Sturmian bounds for H₁₄¹³⁺ as a bicapped hexagonal antiprism

Nuclei 1–6 (charge 1) are at height z = 0.6, 1 from the z axis, at azimuths 0°, 60°, …, 300°; nuclei 7–12 (charge 1) are at height z = −0.6, 1 from the z axis, at azimuths 30°, 90°, …, 330°; nucleus 13 (charge 1) is at (0,0,1.2); nucleus 14 (charge 1) is at (0,0,−1.2). They are held fixed. An electron in ℝ³, at distances r₁, …, r₁₄ from them, has H = −½Δ − 1/r₁ − … − 1/r₁₄ in atomic units. We enclose its ground energy E.

Bounds are rounded outwards (lower ones down, upper ones up), and the ratios Mv/v up for E's lower bound and down for its upper one. Gaps and percentages of −E come from the printed bounds.

The point group D₆d makes the sites within {1–12} and {13,14} equivalent. The table gives the distances Rᵢⱼ, the potential of the other charges Zⱼ, and ⟨H⟩ (rounded up) in each nucleus's own 1s orbital. Distances, overlaps and matrices are shown rounded, but used unrounded.
site | to 1–12 | to 13,14 | Σ Zⱼ/Rᵢⱼ | 1s energy
1 | 1 (×2), 1.31 (×2), 1.73 (×2), 1.85 (×2), 2, 2.27 (×2) | 1.17, 2.06 | 8.49 | −7.74
13 | 1.17 (×6), 2.06 (×6) | 2.4 | 8.48 | −7.73
Site 1 gives E ≤ −7.74, and merging all 14 units of charge gives E ≥ −98.

In the inner product of −½Δ + k²/2, k/rᵢ = Σₙ Pᵢₙ/n, where Pᵢₙ projects on the n² Sturmians of shell n about site i (hydrogen orbitals, all with exponent k). So H ≥ −k²/2 exactly when K = Σ ZᵢPᵢₙ/n is at most k (Birman–Schwinger). Past shell N, replacing 1/n by 1/(N+1) raises K and gives a lower bound on E, while replacing it by 0 gives an upper bound. As Σₙ Pᵢₙ = 1, either leaves a finite matrix.

For N = 1, K ≤ 7 + ½Σ ZᵢPᵢ₁, and that sum's nonzero eigenvalues are those of Mᵢⱼ = S(Rᵢⱼ)Zⱼ, with the overlap S(R) = (1+kR)e^(−kR). For a positive v, the top one lies between the least and greatest (Mv)ᵢ/vᵢ (Collatz–Wielandt). At k = 7.6, S(1) = 0.0043, S(1.17) = 0.0014, S(1.31) = 0.00053 and the rest are under 0.0005. With v = 1 the greatest ratio is 1.012. So K ≤ 7 + 1.012/2 ≤ 7.6, and E ≥ −28.88.
For the upper bound, K ≥ Σ ZᵢPᵢ₁. At k = 2.45, S(1) = 0.298, S(1.17) = 0.222, S(1.31) = 0.171, S(1.73) = 0.075, S(1.85) = 0.059, S(2) = 0.044, S(2.06) = 0.039, S(2.27) = 0.025 and S(2.4) = 0.019. Here are M, with its columns summed over equivalent sites, and a v:
M | 1–12 | 13,14 | v | Mv/v
1 | 2.300 | 0.260 | 1 | 2.560
13 | 1.563 | 1.019 | 1 | 2.582
So K reaches 2.560 ≥ 2.45, and E ≤ −3.00125.

More shells, with k tuned, give these bounds in interval arithmetic. Only functions invariant under D₆d are needed, as the ground state is positive.
N | functions | tail 14/(N+1) | lower | upper | gap/(−E) | time
1 | 2 | 7 | −28.2 | −3.1 | 242% | 20 ms
2 | 7 | 14/3 | −14.7 | −5.4 | 90% | 20 ms
3 | 16 | 7/2 | −11.3 | −7.5 | 37% | 20 ms
4 | 30 | 14/5 | −10.6 | −9.2 | 13% | 30 ms
6 | 77 | 2 | −10.404 | −10.333 | 0.68% | 40 ms
8 | 159 | 14/9 | −10.394 | −10.375 | 0.18% | 70 ms
12 | 463 | 14/13 | −10.3887 | −10.3832 | 0.053% | 0.3 s
16 | 1017 | 14/17 | −10.3876 | −10.3854 | 0.021% | 2.1 s
20 | 1894 | 2/3 | −10.3873 | −10.3861 | 0.012% | 7.6 s
From N = 12 to 20 the gap falls like N^−3.0. The upper bound passes site 1's −7.74 by N = 4. An uncertified Ritz calculation in 638 Gaussians gives −10.3867.

A cut only misprices the weight beyond it. Here, uncertified, are the N = 20 trial state's weights ⟨Pᵢₙ⟩ in percent, the Gaussians' ⟨1/rᵢ⟩ = −∂E/∂Zᵢ, and the same derivative of the N = 2 lower bound.
site | n=1 | 2 | 3 | 4 | 5 | 6 | n>6 | ⟨1/rᵢ⟩ | at N=2
1 | 4.2 | 14.6 | 27.7 | 29.3 | 17.3 | 5.4 | 1.5 | 0.829 | 1.90
13 | 4.2 | 14.6 | 27.2 | 28.0 | 16.9 | 7.0 | 2.1 | 0.824 | 1.90
So ⟨−½Δ⟩ ≈ −10.39 + 12×0.829 + 2×0.824 ≈ 1.2. Cutting only some sites from 12 shells to 2 drops the lower bound from −10.39 to −13.50 for {1–12} (30% of −E) and −10.73 for {13,14} (3.3%).

Multiplying every length by t, at N = 12, with the nuclear repulsion U ≥ 59.39/t:
t | E | gap/(−E) | E + U at least
0.25 | [−31.7344, −31.7304] | 0.013% | 205
0.5 | [−18.7216, −18.7170] | 0.025% | 100
0.75 | [−13.3439, −13.3389] | 0.037% | 65.8
1 | [−10.3887, −10.3832] | 0.053% | 49.0
1.25 | [−8.5150, −8.5089] | 0.072% | 38.9
1.5 | [−7.2194, −7.2125] | 0.096% | 32.3
2 | [−5.5428, −5.5336] | 0.17% | 24.1
E rises with t (Lieb–Simon), so each row's lower bound holds out to the next, starting from −98 at t = 0. That keeps E + U above hydrogen's −0.5 for all t ≤ 2.